Raising a lower bound with batches of operators: 8 electrons in 7 orbitals of methanethiol with its C–S bond stretched to 4.60 Å

Methanethiol (CH₄S, SMILES CS), with its C–S bond stretched from 1.82 to 4.60 Å. Bond lengths in Å: C–H3, C–H5 1.09. We keep 8 electrons in 7 atom-centred combinations of RHF/6-31G* orbitals, and freeze the other 18. They are 1 = sp(C→H3), 2 = s(H3), 3 = sp(C→H5), 4 = s(H5), 5 = pz(S), 6 = p(C→S), 7 = p(S→C).

Let a_p and b_p remove an up and a down electron from orbital p, and E_pq = a_p†a_q + b_p†b_q. Then H = Σ h_pq E_pq + ½ Σ (pq|rs) (E_pq E_rs − δ_qr E_ps) is defined by these rounded integrals, with h_pq = h_qp and (pq|rs) = (qp|rs) = (rs|pq). Any others are set to zero. That can drop small repulsion integrals, apart from their mean field, which we add to h. With that and the rounding, this H is only a model of the active space. Energies are in millihartree.
h11 = −2805, h22 = −2158, h33 = −2805, h44 = −2158, h55 = −1810, h66 = −2581, h77 = −1832, h12 = −412, h13 = −147, h14 = −61, h15 = 1, h16 = −20, h17 = 3, h23 = −61, h24 = −30, h26 = 21, h34 = −412, h35 = −1, h36 = −20, h37 = 3, h46 = 21, h67 = 44
(11|11) = 805, (11|22) = 500, (11|33) = 632, (11|44) = 370, (11|55) = 112, (11|66) = 583, (11|77) = 124, (22|22) = 825, (22|33) = 370, (22|44) = 262, (22|55) = 102, (22|66) = 363, (22|77) = 109, (33|33) = 805, (33|44) = 500, (33|55) = 112, (33|66) = 583, (33|77) = 124, (44|44) = 825, (44|55) = 102, (44|66) = 363, (44|77) = 109, (55|55) = 459, (55|66) = 121, (55|77) = 400, (66|66) = 591, (66|77) = 134, (77|77) = 441
(12|12) = 14, (13|13) = 60, (14|14) = 6, (16|16) = 61, (23|23) = 6, (26|26) = 6, (34|34) = 14, (36|36) = 61, (46|46) = 6, (57|57) = 25
(11|12) = 10, (11|13) = 24, (11|14) = 22, (11|16) = 3, (11|23) = 5, (11|24) = −6, (11|34) = −18, (11|36) = −21, (11|46) = 11, (11|67) = −17, (22|12) = 26, (22|13) = 20, (22|14) = 14, (22|16) = −7, (22|23) = −23, (22|24) = −9, (22|26) = −24, (22|27) = −3, (22|34) = −6, (22|36) = −19, (22|46) = 4, (22|67) = −5, (33|12) = −18, (33|13) = 24, (33|14) = 5, (33|16) = −21, (33|23) = 22, (33|24) = −6, (33|26) = 11, (33|34) = 10, (33|36) = 3, (33|67) = −17, (44|12) = −6, (44|13) = 20, (44|14) = −23, (44|16) = −19, (44|23) = 14, (44|24) = −9, (44|26) = 4, (44|34) = 26, (44|36) = −7, (44|46) = −24, (44|47) = −3, (44|67) = −5, (55|16) = 5, (55|26) = 3, (55|36) = 5, (55|46) = 3, (55|67) = −5, (66|12) = −9, (66|13) = 3, (66|14) = 14, (66|16) = 14, (66|23) = 14, (66|24) = −4, (66|26) = 9, (66|34) = −9, (66|36) = 14, (66|46) = 9, (66|67) = −13, (77|16) = 5, (77|26) = 3, (77|36) = 5, (77|46) = 3, (77|67) = −5
(12|13) = 5, (12|23) = −3, (12|26) = −3, (12|36) = −4, (13|14) = −6, (13|16) = −8, (13|23) = −6, (13|26) = −4, (13|34) = 5, (13|36) = −8, (13|46) = −4, (14|16) = 5, (14|34) = −3, (16|17) = −3, (16|34) = −4, (16|36) = 23, (16|46) = 5, (23|36) = 5, (26|36) = 5, (34|46) = −3, (36|37) = −3

E₀ is the lowest energy of this finite-basis H for 8 electrons with total spin 0. ⟨H⟩ is linear in the moments γ_pq = ⟨E_pq⟩ and Γ(pq|rs) = ⟨E_pq E_rs⟩ − δ_qr γ_ps, the spin-free one- and two-electron reduced density matrices (RDMs). As H is real, we can take the state to be real, with γ_pq = γ_qp and Γ(pq|rs) = Γ(rs|pq) = Γ(qp|sr). Minimizing ⟨H⟩ over all values of the moments that meet a chosen set of necessary conditions is a semidefinite program, and gives a lower bound (the variational 2-RDM method, or bootstrap).

Our operators are the excitations E_pq, the triplet excitations M_pq = √6 b_p†a_q, the singlet pairs S_pq = b_q a_p + b_p a_q, the triplet pairs T_pq = √6 a_q a_p, the hole pairs S† and T†, and c_p = √2 a_p and c†. The square roots only clear fractions. Averaging a state over all directions of its spin leaves γ and Γ unchanged, so we always do so, for trial states too. Then γ and Γ determine the averages of our operators' products.

The N-representability conditions that we impose are:
- Sum rules, two for the number of electrons and one for the total spin: Σ γ_pp = 8, Σ_r Γ(pq|rr) = 7γ_pq and Σ_r Γ(pr|rq) = −2γ_pq.
- Box bounds: 0 ≤ γ_pp ≤ 2, 0 ≤ Γ(pp|qq) ≤ 4, and any other γ is within ±1 and Γ within ±2.
- ⟨A†A⟩ ≥ 0 for each single operator A above.
- The square O†O has ⟨O†O⟩ ≥ 0 for every real combination O of the operators in a chosen basis, so that their moment matrix ⟨A†B⟩ is positive semidefinite. It has a block for each type of operator, and the constant 1 counts as type E. Complete blocks give the P (S, T), Q (S†, T†) and G (E, M) conditions.

This H is small enough to diagonalize, so we do that first. To make a trial state, we take the main kets of the exact lowest state, and optimize and round their amplitudes. This trial state, which we don't normalize, gives an upper bound. In its kets, pq creates the singlet pair a_p†b_q† + a_q†b_p†, and pp creates a_p†b_p†.
ψ = 20|12 34 55 67⟩ + 19|11 34 55 67⟩ + 19|12 33 55 67⟩ + 17|11 33 55 67⟩ + 15|11 44 55 67⟩ + 15|12 44 55 67⟩ + 15|22 33 55 67⟩ + 15|22 34 55 67⟩ + 10|22 44 55 67⟩ − 3|11 27 34 55⟩ − 3|12 33 47 55⟩ − 2|11 27 33 55⟩ − 2|11 27 44 55⟩ − 2|11 33 47 55⟩ + 2|11 33 55 77⟩ + 2|11 34 55 77⟩ + 2|11 37 44 55⟩ + 2|12 33 55 77⟩ + 2|12 37 44 55⟩ + 2|17 22 33 55⟩ + 2|17 22 34 55⟩ − 2|22 33 47 55⟩ + |11 34 55 66⟩ + |11 36 47 55⟩ + |12 33 55 66⟩ + |12 34 55 66⟩ + |12 34 55 77⟩ + |14 26 37 55⟩ − |16 23 47 55⟩ + |16 27 33 55⟩
Its energy is U ≈ −12010.389, and its correlation energy, counted from the determinant of its most occupied natural orbitals, is 184. The orbitals hold 1.10, 0.91, 1.10, 0.91, 2.00, 0.98 and 1.00 electrons. By the gap we mean U minus the lower bound, and by a gain or loss a rise or fall of the lower bound. We also solve with complete blocks beforehand, and use that bound and E₀ to judge our progress and decide when to stop.

We start with these operators in the basis:
Complete blocks: M, S, T, T†
The bound is then −12296.9.

For a large molecule, one solve for each operator is too slow, so here we add batches of up to 8. A candidate is an operator or small group that would give its block a negative eigenvalue at the minimizer, and its square is that of the lowest eigenvector. In each round we shortlist up to 80 candidates, by cheap estimates that use ψ. Choices are made before rounding, and ties or very near ties are broken arbitrarily. Gains, losses and computed bounds follow from the rounded gaps, so a very small gain or loss shows as zero. Moments, matrix entries, weights and other diagnostics are each rounded from unrounded values, so they can disagree in the last digits, or show as zero when small. Numbers are computed in floating point unless they are called proved. Proved bounds are rounded outwards, and the windows between them come from the printed numbers, as do percentages. By the minimizer we mean the optimal moments, taken near their analytic centre if they aren't unique.

If a square averages to −v at the minimizer, forcing it up to zero should raise the bound by about kv²/2, where k is its stiffness. A new operator often gains more than that, since it allows other squares too. One extra solve gives the stiffness of every square: 1/k = gᵀ(∇²Φ)⁻¹g, where g is the gradient of that average with respect to the independent moments, and Φ = −μ Σ log det is the interior-point solver's barrier, summed over the blocks and scalar inequalities, at the central path's point with μ = gap/200.

Candidates can overlap, if they push the minimizer the same way. With C_ij = g_iᵀ(∇²Φ)⁻¹g_j, the overlap of two is C_ij/√(C_ii C_jj), and a batch's joint estimate is the maximum of w·v − wᵀCw/2 over weights w ≥ 0. We fill batches in several ways: by violation per operator, by estimate per operator, by whatever adds most to the joint estimate per operator, and by estimate within each of the two most promising blocks, if that gives a full batch that is new. To offset the factors √6, we divide the violations in blocks M, T and T† by 3 before comparing them. We then solve again for each batch and keep the best. The gains of single candidates and pairs are shown only for comparison, and the pairs are mostly those with the lowest and highest overlaps.

The dual solution is a certificate: it writes ⟨H⟩ as the bound plus nonnegative terms, such as weighted squares. A term's slack is its value in ψ, so the slacks add up to the gap and show where the bound, or ψ, falls short. In a tight certificate, an operator's square can therefore have a large weight only if the operator nearly annihilates ψ. A certificate's split into squares isn't unique, so squares that we quote in different places can come from different splits.

Round 1. The gap is 286.5.
The off-diagonal moments that lower the minimizer's energy most, relative to ψ, are Γ(57|57) = −0.59 (0.00 in ψ; coefficient 25 in ⟨H⟩, counting every term with this moment), Γ(12|22) = 0.25 (0.43 in ψ; coefficient 52 in ⟨H⟩), Γ(34|44) = 0.25 (0.43 in ψ; coefficient 52 in ⟨H⟩) and Γ(11|67) = 0.39 (0.12 in ψ; coefficient −34 in ⟨H⟩).
The candidates in any of the batches:
add | lowest eigenvector of the enlarged matrix | eigenvalue −v | eigenvector's square in ψ | k | kv²/2 | gain
E11, E33, E55, E77 | 0.5 E11 + 0.5 E33 − 0.5 E77 − 0.4 E55 | −0.91 | 0.25 | 250 | 104 | 91.0
E22, E66 | 0.8 E22 − 0.6 E66 | −0.30 | 0.27 | 300 | 14 | 13.2
S12†, S22† | 0.9 S22† + 0.5 S12† | −0.49 | 0.10 | 200 | 24 | 16.6
S16†, S66† | 0.7 S16† + 0.7 S66† | −0.27 | 0.14 | 130 | 4.7 | 6.0
S34†, S44† | 0.9 S44† + 0.5 S34† | −0.49 | 0.10 | 200 | 24 | 16.6
S55†, S77† | 0.7 S55† + 0.7 S77† | −1.2 | <0.01 | 64 | 46 | 13.8
Some pairs of them:
one | other | overlap | gain from both
E11, E33, E55, E77 | E22, E66 | 0.21 | 174.8
E11, E33, E55, E77 | S55†, S77† | −0.11 | 105.7
E22, E66 | S12†, S22† | 0.28 | 21.9
E22, E66 | S16†, S66† | −0.20 | 20.8
The batches:
filled by | candidates | sum of estimates | joint estimate | gain
most violated | S55†, S77†; S12†, S22†; S34†, S44†; E22, E66 | 108 | 99 | 50.2
highest estimates | E11, E33, E55, E77; S55†, S77†; S12†, S22† | 174 | 209 | 129.3
best joint estimate | E11, E33, E55, E77; S55†, S77†; S12†, S22† | 174 | 209 | 129.3
block S† only | S55†, S77†; S12†, S22†; S34†, S44†; S16†, S66† | 98.7 | 102 | 53.3
We keep E11, E33, E55, E77, S12†, S22†, S55† and S77†. To see why E11 and E55 go together, note that E11|12 34 55 67⟩ = 0.5 E55|12 34 55 67⟩. So this ket of ψ is annihilated by E11 − 0.5 E55. Its square averages to 0.42 in ψ, against 1.6 for E11 alone. The new certificate has E55 in the square of E11 + 0.86 E33 − 0.79 E77 − 0.77 E55, with weight 63.

Round 2. The gap is 157.2.
Slack in each block or other part of the certificate, leaving out any that rounds to zero: single operators 7, E 48, M 54, S 28, S† 2, T 10, T† 8.
Terms with most slack, taking at most one from each block: the square of E11 + 0.86 E33 − 0.79 E77 − 0.77 E55 with weight 63 has 49; the square of M46 + 0.63 M36 + 0.62 M43 + 0.58 M26 + … with weight 12 has 16.
Off the diagonal, the energy is lowered most by Γ(11|67) = 0.51 (0.12 in ψ; coefficient −34 in ⟨H⟩), Γ(33|67) = 0.48 (0.12 in ψ; coefficient −34 in ⟨H⟩), Γ(16|16) = −0.20 (0.00 in ψ; coefficient 61 in ⟨H⟩) and Γ(13|31) = −0.73 (−0.59 in ψ; coefficient 60 in ⟨H⟩).
The candidates in any of the batches:
add | eigenvector | −v | in ψ | k | kv²/2 | gain
1 | 0.5 E77 + 0.5 E55 − 0.3 E11 − 0.6 + … | −0.10 | 0.092 | 12000 | 60 | 63.9
E12 | 0.8 E11 − 0.4 E77 − 0.3 E55 − 0.3 E12 + … | −0.034 | 0.14 | 4100 | 2.4 | 3.8
E21 | 0.7 E11 − 0.5 E55 − 0.4 E77 + 0.4 E21 + … | −0.18 | 0.038 | 1400 | 23 | 29.0
E22 | 0.7 E11 − 0.5 E77 − 0.4 E55 + 0.4 E22 + … | −0.080 | 0.045 | 1100 | 3.5 | 7.8
E34 | 0.7 E33 − 0.4 E55 − 0.4 E77 − 0.3 E34 + … | −0.023 | 0.15 | 3100 | 0.8 | 1.6
E43 | 0.6 E33 − 0.5 E55 − 0.4 E77 + 0.4 E43 + … | −0.16 | 0.040 | 2100 | 27 | 29.5
E44 | 0.6 E33 + 0.5 E44 − 0.5 E77 − 0.4 E55 + … | −0.17 | 0.014 | 930 | 13 | 19.3
E66 | 0.5 E66 − 0.5 E55 − 0.5 E77 + 0.3 E11 + … | −0.45 | 0.13 | 700 | 71 | 54.9
S11†, S66† | 0.7 S66† + 0.5 S11† + 0.4 S12† + 0.2 S22† + … | −0.58 | 0.050 | 78 | 13 | 11.2
S16† | 0.7 S16† − 0.5 S22† − 0.4 S12† + 0.1 S55† + … | −0.045 | 0.22 | 330 | 0.3 | 0.5
S26† | 0.8 S22† + 0.6 S12† − 0.2 S26† − 0.2 S77† + … | −0.036 | 0.057 | 1100 | 0.7 | 2.0
S36† | 0.7 S22† + 0.6 S12† + 0.4 S55† − 0.2 S36† + … | −0.0071 | 0.036 | 2000 | 0.1 | 0.3
S37† | 0.9 S55† − 0.3 S77† − 0.2 S37† − 0.03 S22† + … | −0.032 | 0.025 | 210 | 0.1 | 0.1
S47† | 0.9 S55† + 0.3 S47† − 0.2 S77† − 0.03 S22† + … | −0.041 | 0.038 | 120 | 0.1 | 0.0
S66† | 0.7 S66† + 0.5 S22† + 0.4 S12† − 0.3 S77† + … | −0.38 | 0.036 | 77 | 5.6 | 6.0
S67† | 0.9 S77† + 0.4 S67† − 0.09 S55† + … | −0.21 | 0.21 | 63 | 1.4 | 3.1
Some pairs of them:
one | other | overlap | gain from both
1 | E34 | 0.07 | 65.0
E21 | E22 | 0.53 | 29.0
E21 | E34 | −0.39 | 31.6
S37† | S47† | 0.53 | 0.1
The batches:
filled by | candidates | sum of estimates | joint estimate | gain
most violated | E66; S66†; S67†; E21; E44; E43; 1; E22 | 204.5 | 139 | 101.6
highest estimates | E66; 1; E43; E21; E44; S11†, S66†; E22 | 210.5 | 137 | 99.6
best joint estimate | E66; 1; E12; E43; E21; E44; E34; S66† | 202.8 | 204 | 112.6
block E only | E66; 1; E43; E21; E44; E22; E12; E34 | 200.7 | 198 | 107.8
block S† only | S11†, S66†; S67†; S26†; S16†; S37†; S47†; S36† | 15.7 | 15 | 38.6
We keep the constant, E12, E21, E34, E43, E44, E66 and S66†. The new certificate has E21 in the square of E11 + 0.73 E33 + 0.33 E21 − 1.55 + …, with weight 112.

Round 3. The gap is 44.6.
The candidates in any of the batches:
add | eigenvector | −v | in ψ | k | kv²/2 | gain
E16, E26, E36, E46 | 0.6 E36 + 0.5 E16 + 0.4 E66 + 0.3 E46 + … | −0.14 | 0.032 | 460 | 4.5 | 8.0
E62 | 0.6 E33 − 0.3 E34 − 0.3 E55 + 0.1 E62 + … | −0.0080 | 0.013 | 6800 | 0.2 | 1.0
E64 | 0.6 E11 + 0.4 E33 − 0.3 E55 + 0.1 E64 + … | −0.0074 | 0.014 | 10000 | 0.3 | 1.0
E67 | 0.5 E11 + 0.4 E33 − 0.4 E77 − 0.1 E67 + … | −0.023 | 0.036 | 3100 | 0.8 | 2.3
E76 | 0.7 E66 − 0.4 E77 − 0.3 E55 + 0.3 E76 + … | −0.11 | 0.19 | 140 | 0.8 | 4.2
S13†, S14† | 0.6 S13† + 0.5 S14† + 0.5 S66† + 0.3 S77† + … | −0.073 | 0.026 | 150 | 0.4 | 0.8
S16†, S36† | 0.7 S66† + 0.4 S16† + 0.4 S36† − 0.3 S77† + … | −0.10 | 0.054 | 180 | 0.9 | 1.5
S16†, S36†, S67† | 0.8 S66† + 0.4 S67† + 0.3 S16† + 0.3 S36† + … | −0.30 | 0.20 | 55 | 2.5 | 5.7
S33†, S34† | 0.6 S33† + 0.6 S66† + 0.4 S34† + 0.2 S22† + … | −0.18 | 0.030 | 200 | 3.2 | 4.1
S44† | 0.7 S22† + 0.6 S12† + 0.3 S66† + 0.09 S44† + … | −0.0071 | 0.016 | 5900 | 0.1 | 0.3
S67† | 0.9 S66† + 0.4 S67† + 0.2 S77† + 0.04 S12† + … | −0.20 | 0.31 | 43 | 0.9 | 2.1
Some pairs of them:
one | other | overlap | gain from both
E67 | E76 | −0.37 | 8.8
E67 | S44† | 0.01 | 2.7
E76 | S16†, S36†, S67† | 0.88 | 8.5
E76 | S67† | 0.91 | 7.0
The batches:
filled by | candidates | sum of estimates | joint estimate | gain
most violated | S67†; E76; S33†, S34†; S16†, S36†; S13†, S14† | 6.2 | 6.3 | 16.0
highest estimates | S33†, S34†; E16, E26, E36, E46; S67†; E67 | 9.4 | 11 | 16.3
best joint estimate | S33†, S34†; E16, E26, E36, E46; E76; E67 | 9.3 | 12 | 19.3
block E only | E16, E26, E36, E46; E67; E76; E64; E62 | 6.6 | 8.5 | 19.1
block S† only | S33†, S34†; S16†, S36†, S67†; S13†, S14†; S44† | 6.2 | 7.3 | 13.4
We keep E16, E26, E36, E46, E67, E76, S33† and S34†.

Round 4. The gap is 25.27.
Slack by part: E 5.7, M 10.9, S 4.1, S† 0.9, T 1.1, T† 2.6.
Terms with most slack: the square of M12 − 0.82 M11 − 0.75 M43 + 0.74 M34 + … with weight 25 has 3.8; the square of E11 + 0.94 E33 − 0.93 E77 − 0.92 E55 + … with weight 71 has 2.2.
Off the diagonal, the energy is lowered most by Γ(11|67) = 0.32 (0.12 in ψ; coefficient −34 in ⟨H⟩), Γ(33|67) = 0.32 (0.12 in ψ; coefficient −34 in ⟨H⟩), Γ(55|67) = 0.52 (0.17 in ψ; coefficient −10 in ⟨H⟩) and Γ(36|63) = −0.63 (−0.57 in ψ; coefficient 61 in ⟨H⟩).
The candidates in any of the batches:
add | eigenvector | −v | in ψ | k | kv²/2 | gain
E14 | 0.7 E33 − 0.4 E55 − 0.4 E77 + 0.05 E14 + … | −0.0010 | 0.0051 | 63000 | 0.03 | 0.16
E23 | 0.4 E16 + 0.4 E36 + 0.4 E66 + 0.06 E23 + … | −0.0026 | 0.017 | 16000 | 0.05 | 0.16
E32 | 0.5 E44 + 0.4 E11 − 0.4 E55 + 0.05 E32 + … | −0.0011 | 0.0068 | 90000 | 0.05 | 0.16
E41 | 0.5 E16 + 0.4 E66 + 0.4 E36 + 0.08 E41 + … | −0.0036 | 0.020 | 11000 | 0.07 | 0.22
E61 | 0.7 E36 + 0.4 E46 + 0.3 E16 + 0.2 E61 + … | −0.018 | 0.037 | 4000 | 0.65 | 1.47
E61, E62, E63, E64 | 0.5 E61 + 0.4 E63 + 0.4 E16 + 0.4 E36 + … | −0.047 | 0.040 | 1900 | 2.1 | 4.85
E62 | 0.6 E36 + 0.4 E46 + 0.4 E16 + 0.1 E62 + … | −0.011 | 0.028 | 5800 | 0.35 | 1.07
E63 | 0.7 E16 + 0.4 E26 + 0.4 E36 + 0.2 E63 + … | −0.016 | 0.035 | 4100 | 0.52 | 1.36
E64 | 0.6 E16 + 0.4 E26 + 0.4 E36 + 0.2 E64 + … | −0.012 | 0.027 | 6100 | 0.44 | 1.02
S11† | 0.6 S11† + 0.5 S33† + 0.4 S12† + 0.3 S66† + … | −0.022 | 0.017 | 700 | 0.17 | 0.51
S13†, S23† | 0.6 S13† + 0.6 S66† + 0.5 S23† + 0.2 S33† + … | −0.13 | 0.030 | 240 | 2.0 | 2.75
S16† | 0.7 S22† + 0.6 S12† + 0.3 S66† + 0.2 S16† + … | −0.0095 | 0.011 | 2800 | 0.13 | 0.22
S26† | 0.7 S22† + 0.6 S12† + 0.2 S66† − 0.1 S26† + … | −0.010 | 0.0086 | 3300 | 0.17 | 0.24
S36† | 0.7 S33† + 0.5 S34† + 0.3 S66† + 0.2 S36† + … | −0.014 | 0.016 | 1700 | 0.17 | 0.24
S46† | 0.7 S33† + 0.5 S34† − 0.3 S12† − 0.1 S46† + … | −0.012 | 0.012 | 2100 | 0.15 | 0.19
S67† | S77† + 0.2 S66† + 0.1 S67† + 0.07 S33† + … | −0.031 | 0.026 | 450 | 0.22 | 0.99
Some pairs of them:
one | other | overlap | gain from both
E14 | E23 | −0.39 | 1.31
E32 | E61, E62, E63, E64 | 0.10 | 4.94
S16† | S26† | 0.87 | 0.30
S36† | S46† | 0.92 | 0.31
The batches:
filled by | candidates | sum of estimates | joint estimate | gain
most violated | S13†, S23†; S67†; S11†; E61; E63; S36†; S46† | 3.88 | 2.9 | 5.51
highest estimates | S13†, S23†; E61; E63; E64; E62; S67†; S36† | 4.35 | 2.7 | 6.48
best joint estimate | S13†, S23†; S67†; S26†; E61, E62, E63, E64 | 4.49 | 3.7 | 6.48
block S† only | S13†, S23†; S67†; S36†; S11†; S26†; S46†; S16† | 3.01 | 3.1 | 4.97
block E only | E61; E63; E64; E62; E41; E32; E23; E14 | 2.16 | 0.88 | 5.54
We keep E61, E62, E63, E64, S13†, S23†, S26† and S67†. The operator E61 − 1.1 E62 takes an electron from the antibonding combination of sp(C→H3) and s(H3), φ1 − 1.1φ2 (where φ_p is orbital p), which holds only 0.03 electrons. So its square averages to only 0.045 in ψ, against 0.52 for E61 alone. The new certificate has E61 in the square of E44 − 0.82 E61 − 0.73 E36 + 0.68 E62 − 2.66 + …, with weight 25, and its cross terms with E61 supply 30 of the coefficient 46 of Γ(16|36) in ⟨H⟩.

Round 5. The gap is 18.79.
Terms with most slack: the square of M12 − 0.84 M43 − 0.81 M21 − 0.75 M11 + … with weight 31 has 2.6; the square of E11 + 0.94 E33 + 0.9 E66 − 2.3 + … with weight 78 has 2.0.
Off the diagonal, the energy is lowered most by Γ(33|67) = 0.29 (0.12 in ψ; coefficient −34 in ⟨H⟩), Γ(11|67) = 0.29 (0.12 in ψ; coefficient −34 in ⟨H⟩) and Γ(16|61) = −0.63 (−0.57 in ψ; coefficient 61 in ⟨H⟩).
The candidates in any of the batches:
add | eigenvector | −v | in ψ | k | kv²/2 | gain
E13, E23 | 0.6 E66 + 0.5 E13 + 0.4 E23 − 0.4 E77 + … | −0.027 | 0.016 | 190 | 0.07 | 0.33
E13, E24 | 0.6 E13 + 0.6 E24 + 0.4 E66 − 0.3 E77 + … | −0.021 | 0.014 | 1200 | 0.26 | 0.70
E23 | 0.6 E66 + 0.4 E36 + 0.3 E46 + 0.06 E23 + … | −0.0022 | 0.014 | 4200 | 0.01 | 0.10
E31, E41 | 0.6 E66 + 0.5 E31 + 0.4 E41 − 0.4 E77 + … | −0.029 | 0.015 | 170 | 0.07 | 0.42
E31, E42 | 0.6 E31 + 0.6 E42 + 0.4 E66 − 0.3 E77 + … | −0.020 | 0.013 | 1200 | 0.24 | 0.90
E41 | 0.6 E66 + 0.5 E16 + 0.3 E26 + 0.07 E41 + … | −0.0033 | 0.013 | 5300 | 0.03 | 0.14
E71, E72 | 0.6 E72 − 0.4 E16 − 0.4 E71 − 0.3 E26 + … | −0.011 | 0.021 | 990 | 0.06 | 0.20
E72 | 0.7 E16 + 0.5 E26 − 0.2 E61 − 0.1 E72 + … | −0.0054 | 0.020 | 2300 | 0.03 | 0.12
E73 | 0.5 E16 + 0.5 E36 + 0.4 E66 − 0.06 E73 + … | −0.0018 | 0.014 | 15000 | 0.02 | 0.06
E74 | 0.4 E36 + 0.4 E16 + 0.3 E66 − 0.1 E74 + … | −0.0026 | 0.015 | 8000 | 0.03 | 0.08
S11† | 0.6 S11† + 0.6 S33† + 0.4 S34† + 0.3 S12† + … | −0.018 | 0.015 | 830 | 0.13 | 0.28
S14† | 0.7 S13† + 0.5 S66† + 0.3 S14† + 0.3 S77† + … | −0.0055 | 0.021 | 990 | 0.01 | 0.04
S16† | 0.7 S16† + 0.5 S26† − 0.2 S77† − 0.2 S33† + … | −0.0057 | 0.020 | 460 | 0.01 | 0.05
S24† | 0.6 S23† + 0.5 S66† + 0.5 S24† + 0.2 S22† + … | −0.0067 | 0.019 | 880 | 0.02 | 0.08
S36† | 0.6 S66† − 0.4 S22† − 0.3 S12† + 0.3 S36† + … | −0.018 | 0.021 | 1100 | 0.18 | 0.28
S37† | 0.6 S33† + 0.5 S13† + 0.4 S34† − 0.04 S37† + … | −0.0010 | 0.013 | 11000 | 0.01 | 0.03
S46† | 0.7 S66† + 0.4 S13† − 0.3 S22† − 0.2 S46† + … | −0.016 | 0.022 | 990 | 0.13 | 0.23
S47† | 0.5 S13† + 0.5 S33† + 0.4 S66† + 0.05 S47† + … | −0.0011 | 0.016 | 6600 | <0.01 | 0.03
Some pairs of them:
one | other | overlap | gain from both
E13, E23 | E41 | −0.41 | 0.72
E13, E24 | E31, E42 | 0.92 | 1.79
E41 | S46† | 0.05 | 0.38
S36† | S46† | 0.81 | 0.31
The batches:
filled by | candidates | sum of estimates | joint estimate | gain
most violated | S36†; S11†; S46†; E31, E41; E13, E23; S24† | 0.60 | 0.44 | 1.55
highest estimates | S36†; S11†; S46†; E13, E24; E31, E42; E72 | 0.97 | 0.54 | 2.80
best joint estimate | S36†; S11†; E13, E24; E41; E71, E72; E23 | 0.67 | 0.64 | 2.45
block E only | E13, E24; E31, E42; E72; E41; E74; E73 | 0.61 | 0.34 | 2.38
block S† only | S36†; S11†; S46†; S24†; S14†; S16†; S37†; S47† | 0.49 | 0.32 | 1.42
We keep E13, E24, E31, E42, E72, S11†, S36† and S46†. The new certificate has E24 in the square of E33 + 0.94 E44 + 0.45 E24 − 3.84 + …, with weight 120.

With 40 operators added, the bound is −12026.38 and the gap is 15.99. We stop here, because little is left to gain in this way.

To judge what completing one block would gain, we can add up kv²/2 over the negative eigenvectors that it would have at the last minimizer:
block | lowest eigenvalue | Σ kv²/2 | gain
E | −0.030 | 0.36 | 1.47
S† | −0.043 | 0.12 | 0.96
Completing every block, which gives all of P, Q and G, would leave a gap of 14.26. Adding the T1 and T2 conditions as well, ⟨O†O + OO†⟩ ≥ 0 for every cubic O, would leave 8.03.

The sum-of-squares certificate for the conditions that we chose, rounded to rational numbers and verified in exact arithmetic, proves E₀ ≥ −12026.39. These are some of its main squares:
weight | operator | slack
654 | E44 + 0.65 E33 + 0.48 E77 − 3.86 + … | 0.5
283 | E11 + 0.59 E66 + 0.57 E33 − 2.89 + … | 1.4
171 | E33 − 0.45 E34 + 0.37 E43 − 1.34 + … | 0.9
52 | M12 − 0.71 M11 − 0.45 M21 + 0.42 M22 + … | 1.4
52 | M33 + 0.68 M43 − 0.6 M34 − 0.2 M22 + … | 1.0
36 | M44 − 0.75 M43 + 0.43 M34 − 0.19 M21 + … | 0.6
The sum E33 + E44 counts the electrons in sp(C→H5) and s(H5) together, and that number fluctuates much less than its parts: its variance is 0.0078 in ψ, against 0.41 for E44 alone.
The operator E33 − 1.1 E34 takes an electron from the antibonding combination of sp(C→H5) and s(H5), φ3 − 1.1φ4, which holds only 0.03 electrons. So its square averages to only 0.071 in ψ, against 1.6 for E33 alone.
The operator M12 + 0.9 M22 puts an electron into the bonding combination of sp(C→H3) and s(H3), φ1 + 0.9φ2, which already holds 1.98 electrons. So its square averages to only 0.059 in ψ, against 1.0 for M12 alone.

With the trial state, we have proved −12026.39 ≤ E₀ ≤ −12010.38, a window of 16.01, or 8.7% of ψ's correlation energy. Our earlier diagonalization gave E₀ ≈ −12018.36, so the lower bound is off by 8.03 and the upper by 7.98.